Testing second-order perturbation theory for a Coulomb-plus-linear potential in two dimensions

(a) A particle in two dimensions has H = −∇² + V with V = 2r − 1/r (ħ²/2m = 1). E₀ is its lowest energy. Let C be the energy through second order in P = 2r. First order is too high and the second-order term is negative, which suggests E₀ ≥ C. Prove or refute this.
(b) A particle in two dimensions has H = −∇² + V with V = 2r − 3/r (ħ²/2m = 1). E₀ is its lowest energy with angular momentum ℓ = 1. The rest is as in (a).

Bounds are rounded outwards (lower ones down, upper ones up). Gaps and percentages come from the rounded numbers as printed.

(a) The ground state has no node, so work among radial states. Here ∇²ψ = ψ″ + ψ′/r, with weight r.

Without P the state is φ = e^(−r), at energy −1. Averaging over the normalized φ², ⟨rⁿ⁺¹⟩/⟨rⁿ⟩ = (n + 2)/2, so ⟨r⟩ = 1, ⟨r²⟩ = 3/2 and ⟨r³⟩ = 3. Then the first order is ⟨2r⟩ = 2. The correction gφ solves −∇²g + 2g′ = 2 − 2r, and matching powers gives g = −r²/2. The second order is
  ⟨g(P − 2)⟩ = ⟨−r³ + r²⟩ = −3 + 3/2 = −3/2
so C = −1 + 2 − 3/2 = −1/2 = −0.5.

For real W(r), integrating ‖ψ′ + Wψ‖² by parts gives H = A†A + U, with A = d/dr + W and U = V + div W − W², where div W = W′ + W/r (it is enough to treat ψ that vanish near r = 0). As A†A ≥ 0, E₀ ≥ inf U, and a number lies under U if the difference can be written with no negative term. With W = a, U = 2r − a² + (a − 1)/r, and inf U is largest near a = 1.30. For W = 3/2,
  div W = 3/(2r) and W² = 9/4
  U = 2r − 9/4 + 1/(2r)
  r(U + 1/4) = 2r² − 2r + 1/2 = 2(r − 1/2)² ≥ 0
so E₀ ≥ −1/4 = −0.25. That exceeds C, so the claim is true here.

Upper bound. The mean energy of any trial state is at least E₀. The state ψ = e^(−ar) has ⟨rⁿ⁺¹⟩/⟨rⁿ⟩ = (n + 2)/(2a), and kinetic energy a². So ⟨H⟩ = a² + 2/a − 2a, which has a minimum near a = 1.47, and a = 3/2 gives E₀ ≤ 9/4 + 4/3 − 3 = 7/12 < 0.5834.

A more flexible state does better. Take ψ = (1 + 3r/2)φ with φ = e^(−9r/4), so that ψ′/φ = −27r/8 − 3/4. Averaging over the normalized φ², ⟨rⁿ⁺¹⟩/⟨rⁿ⟩ = 2(n + 2)/9, so ⟨1/r⟩ = 9/2, ⟨r⟩ = 4/9, ⟨r²⟩ = 8/27 and ⟨r³⟩ = 64/243. Then
  norm = ⟨9r²/4 + 3r + 1⟩ = 2/3 + 4/3 + 1 = 3
  kinetic = ⟨729r²/64 + 81r/16 + 9/16⟩ = 27/8 + 9/4 + 9/16 = 99/16
  potential = ⟨9r³/2 + 6r² − r/4 − 3 − 1/r⟩ = 32/27 + 16/9 − 1/9 − 3 − 9/2 = −251/54
and E₀ ≤ (99/16 − 251/54)/3 = 665/1296 < 0.5132.

So −0.2500 ≤ E₀ ≤ 0.5132, a gap of 37% of the kinetic energy (2.06). Numerically (uncertified) E₀ ≈ 0.50848. On the same scale the lower bound misses it by 37%, and the upper bounds 0.5834 and 0.5132 by 3.6% and 0.23%. C = −0.5 lies below the numerical E₀ by 49% of that scale.

(b) Writing ψ = re^(iθ)f(r) makes f a radial function in 4 dimensions, with ∇²f = f″ + 3f′/r and weight r³.

Without P the state is φ = e^(−r), at energy −1. Averaging over the normalized φ², ⟨rⁿ⁺¹⟩/⟨rⁿ⟩ = (n + 4)/2, so ⟨r⟩ = 2, ⟨r²⟩ = 5 and ⟨r³⟩ = 15. Then the first order is ⟨2r⟩ = 4. The correction gφ solves −∇²g + 2g′ = 4 − 2r, and matching powers gives g = −r²/2. The second order is
  ⟨g(P − 4)⟩ = ⟨−r³ + 2r²⟩ = −15 + 10 = −5
so C = −1 + 4 − 5 = −2.

For real W(r), integrating ‖f′ + Wf‖² by parts gives H = A†A + U, with A = d/dr + W and U = V + div W − W², where div W = W′ + 3W/r (it is enough to treat f that vanish near r = 0). With W = a, U = 2r − a² + (3a − 3)/r, and inf U is largest near a = 1.59. For W = 3/2,
  div W = 9/(2r) and W² = 9/4
  U = 2r − 9/4 + 3/(2r)
  r(U − 6/5) = 2r² − 69r/20 + 3/2 = 2(r − 69/80)² + 39/3200 ≥ 0
so E₀ ≥ 6/5 = 1.2. That exceeds C, so the claim is true here.

Upper bound. The state f = e^(−ar) has ⟨rⁿ⁺¹⟩/⟨rⁿ⟩ = (n + 4)/(2a), and kinetic energy a². So ⟨H⟩ = a² + 4/a − 2a, which has a minimum near a = 1.70, and a = 5/3 gives E₀ ≤ 25/9 + 12/5 − 10/3 = 83/45 < 1.85.

A more flexible state does better. Take f = (1 + 7r/3)φ with φ = e^(−7r/3), so that f′/φ = −49r/9. Averaging over the normalized φ², ⟨rⁿ⁺¹⟩/⟨rⁿ⟩ = 3(n + 4)/14, so ⟨1/r⟩ = 14/9, ⟨r⟩ = 6/7, ⟨r²⟩ = 45/49 and ⟨r³⟩ = 405/343. Then
  norm = ⟨49r²/9 + 14r/3 + 1⟩ = 5 + 4 + 1 = 10
  kinetic = ⟨2401r²/81⟩ = 245/9
  potential = ⟨98r³/9 + 28r²/3 − 43r/3 − 14 − 3/r⟩ = 90/7 + 60/7 − 86/7 − 14 − 14/3 = −200/21
and E₀ ≤ (245/9 − 200/21)/10 = 223/126 < 1.77.

So 1.20 ≤ E₀ ≤ 1.77, a gap of 20% of the kinetic energy (2.79). Numerically (uncertified) E₀ ≈ 1.761. On the same scale the lower bound misses it by 20%, and the upper bounds 1.85 and 1.77 by 3.2% and 0.32%. C = −2 lies below the numerical E₀ by 135% of that scale.